A Delsarte–Yudin test of an extended cyclic code of length 7 and dimension 4 over GF(2) as a ground state of exp(−2r)/r on S⁶

N = 16 classical particles lie on the unit sphere in ℝ⁷, and r is the chord between two. The energy E sums exp(−2r)/r over all 120 pairs, and E₀ is its minimum. The candidate is the sequences of length 6 over GF(2) that obey the linear recurrence with characteristic polynomial z⁴ + z³ + z + 1, each followed by its sum, with each symbol replaced by ±1 and the whole vector normalized.

Bounds are rounded outwards (lower ones down, upper ones up). Unlike other decimals, differences from a bound (also as percentages) use its printed value.

Words that differ in w places have the inner product 1 − (2/7)w. The code is linear, and listing it gives each word's partners as 3 at w = 2, 11 at w = 4, 1 at w = 6.

Write exp(−2r)/r as f(t), with t = x·y = 1 − r²/2. The zonal polynomials of S⁶ are P₁ = t, P₂ = (7t² − 1)/6, P₃ = (3t³ − t)/2, P₄ = (33t⁴ − 18t² + 1)/16, P₅ = (143t⁵ − 110t³ + 15t)/48, … Decimals are calculated from unrounded values, and then rounded.
t | partners n | f | P₂ | P₃ | P₄ | P₅
−5/7 | 1 | 0.013309 | 3/7 | −65/343 | 61/2401 | 975/16807
−1/7 | 11 | 0.032159 | −1/7 | 23/343 | 97/2401 | −641/16807
3/7 | 3 | 0.11027 | 1/21 | −33/343 | −179/2401 | −57/16807
So E/N = ½ Σ n f = 0.34893. The candidate's structure factors S_k = 1 + Σ n P_k are S₁ = 0, S₂ = 0, S₃ = 432/343, S₄ = 2992/2401, S₅ = 10560/16807, so it's a 2-design. Any configuration's S_k are sums of squares, and for h = Σ c_k P_k,
2E/N = 16c₀ − h(1) + Σ n (f − h) + Σ_(k≥1) c_k S_k.
A bound needs h ≤ f and c₁, c₂, … ≥ 0.

Interpolating f at its own −5/7, −5/7, −1/7, −1/7, 3/7, 3/7 gives Newton coefficients 0.013309, 0.018256, 0.025782, 0.027229, 0.051811, 0.090154, and h = 0.063427 + 0.13626 P₁ + 0.16131 P₂ + 0.13586 P₃ + 0.08132 P₄ + 0.030261 P₅. It proves E₀/N ≥ 0.2031, and misses the candidate by (c₃S₃ + c₄S₄ + c₅S₅)/2 ≈ 0.146.

In an ideal 3-design, the 15 partners would have Σt = −1, Σt² = 9/7, Σt³ = −1. Gauss quadrature puts them at the roots of 28t² + 21t − 1, that is at −0.7949, 0.0449, with weights 1.99, 13.01. Let h touch f nearby. The divided differences of f at −2/3, −2/3, 0, 0 are
order 0: 0.014215, 0.014215, 0.041794, 0.041794
order 1: 0.019836, 0.041369, 0.080003
order 2: 0.032299, 0.057951
order 3: 0.038477
Newton's products expand as
t + 2/3 = 2/3 + P₁
(t + 2/3)² = 37/63 + (4/3) P₁ + (6/7) P₂
(t + 2/3)²t = 4/21 + (7/9) P₁ + (8/7) P₂ + (2/3) P₃
So h = 0.053737 + 0.092829 P₁ + 0.071659 P₂ + 0.025652 P₃. The slack f − h = (t + 2/3)²t² f⁽⁴⁾(ξ)/24 is nonnegative, like every derivative of f. Hence E₀/N ≥ (16c₀ − h(1))/2 ≈ (16 × 0.053737 − 0.24388)/2, and
0.3079 ≤ E₀/N ≤ 0.3490.

These bounds differ by 0.0411, which is 26% of the 0.159 saved over random positions. Of the slack, under 0.1% comes from t = −5/7, 2.7% from t = −1/7, 57.9% from t = 3/7 and 39.4% from S₃. The candidate is not a ground state: numerical descent reaches a verified E/N ≤ 0.3121, which is below the candidate's E/N by 0.0368, or 90% of the gap. So 0.3079 ≤ E₀/N ≤ 0.3121.

Lower degrees give 0.276 (degree 1, contacts at −0.067) and 0.304 (degree 2, contacts at −1, 0.02).